Closed-form bounds for a C₂₀H₁₄ hydrocarbon with four hexagons in the Hubbard model

The molecule is C₂₀H₁₄, with the SMILES C=Cc1cc2ccc3cccc4c(C=C)cc(c1)c2c34. Its 20 carbons, numbered in that order, have one π orbital each, and the 23 bonds are 1–2–…–15, 16–17–18, 19–20, 3–18, 5–19, 8–20, 12–20, 13–16 and 17–19. The Hamiltonian is H = −t Σ hᵢⱼ + U Σ nᵢ↑nᵢ↓, where hᵢⱼ = Σσ (c†ᵢσ cⱼσ + h.c.) hops along a bond. Here t = 1 and U = 4, so energies are in units of t.

We bracket E₀, the lowest energy of this finite lattice model with 20 π electrons, from the bond graph and its spectrum. Working figures are rounded, while bounds come from interval arithmetic.

Bounds are rounded outwards (lower ones down, upper ones up), and working figures to the nearest. Gaps and percentages come from the printed bounds, and a percentage after “at least” is rounded down.

The graph is bipartite, with the 10 atoms 1, 3, 5, 7, 9, 11, 13, 15, 17 and 20 on one sublattice and 10 on the other, so by Lieb's theorem the ground state has spin 0. Its adjacency matrix A has no zero eigenvalues, and the eigenvalues are ±x, where y = x² solves y¹⁰ − 23y⁹ + 219y⁸ − … + 36 = 0. So x = 2.56636, 2.09940, 1.92831, 1.61018, 1.38006, 1.20892, 1.07217, 0.77726, 0.64446 and 0.40028. Dropping the repulsion gives E₀ ≥ −2Σx ≥ −27.375.

At half filling the repulsion equals 2Σ(nᵢ − 1)². Give each atom all of its repulsion and half of each hop. Its d neighbours act as one orbital with hopping √d/2, so that star's lowest energy is 1 − √(1 + d). With two of degree 1, 10 of degree 2 and eight of degree 3, E₀ ≥ −2×0.4143 − 10×0.7321 − 8×1.0000 = −16.1496.

Langer and Mattis's bound splits H − 20 by spin, into two copies of Tσ + Σsᵢ(nᵢσ − ½), where Tσ is one spin's hopping and sᵢ = 2nᵢ,−σ − 1 = ±1 is conserved. With s the diagonal matrix of those signs, each is at least −½tr√(A² + 1 − (As + sA)). Changing sign on one sublattice reverses only the last term, so by concavity it can be dropped:
E₀ ≥ 20 − tr√(A² + 1) ≈ 20 − 2(2.7543 + 2.3254 + 2.1722 + 1.8954 + 1.7043 + 1.5689 + 1.4661 + 1.2665 + 1.1897 + 1.0771) = −14.8398, and the certified bound is E₀ ≥ −14.840.

For upper bounds, let the two spins fill the negative levels of −A with opposite staggered potentials ±Δ. At Δ = 1.5, with ω = √(x² + Δ²), each eigenvalue ±x contributes −x²/ω to the hopping energy and Δ/ω to the total staggered moment.

x | eigenvalues | ω | x²/ω | Δ/ω
2.56636 | 2 | 2.9726 | 2.2156 | 0.5046
2.09940 | 2 | 2.5802 | 1.7082 | 0.5814
1.92831 | 2 | 2.4430 | 1.5221 | 0.6140
1.61018 | 2 | 2.2006 | 1.1782 | 0.6816
1.38006 | 2 | 2.0383 | 0.9344 | 0.7359
1.20892 | 2 | 1.9265 | 0.7586 | 0.7786
1.07217 | 2 | 1.8438 | 0.6235 | 0.8135
0.77726 | 2 | 1.6894 | 0.3576 | 0.8879
0.64446 | 2 | 1.6326 | 0.2544 | 0.9188
0.40028 | 2 | 1.5525 | 0.1032 | 0.9662

The hopping energy is −19.3116, and the moment per atom is m = 0.74825. Each atom's double occupancy is (1 − mᵢ²)/4, and uneven moments only lower the total, so this spin-density wave's repulsion is at most 20(1 − m²) ≈ 8.8024, and E₀ ≤ −10.509. A self-consistent unrestricted determinant reaches −10.571, with |n↑ − n↓| = 0.87 (1, 15), 0.78 (4, 18), 0.77 (2, 6, 7, 9, 11, 14, 16), 0.76 (10), 0.68 (12, 13, 19) and 0.67 (3, 5, 8, 17, 20) on the atoms in brackets.

A product of singlets puts the six-electron ground state on the hexagons {3, 4, 5, 17, 18, 19} and {8, 9, 10, 11, 12, 20} (at most −3.6687 each) and the two-electron one on 1–2, 6–7, 13–16 and 14–15 (2 − √8 = −0.8284 each). The other seven bonds average to zero, so E₀ ≤ −10.651.

With the product of singlets, −14.840 ≤ E₀ ≤ −10.651, a gap of 39% of that state's binding energy from separate atoms. A matrix-product state of bond dimension 200 reaches −12.860, so at least 52% of that gap is on the upper side. Redoing the closed-form constructions at other U, with Δ retuned (to 0, the free determinant, for U ≤ 2), gives:

U | E₀ ≥ | ≤ spin-density wave | ≤ product of singlets | gap to the best of these
0.5 | −25.027 | −24.874 | −21.612 | 0.62%
1 | −22.969 | −22.374 | −19.448 | 2.7%
2 | −19.581 | −17.374 | −15.763 | 13%
8 | −9.644 | −5.608 | −5.984 | 61%
16 | −5.441 | −2.856 | −3.105 | 75%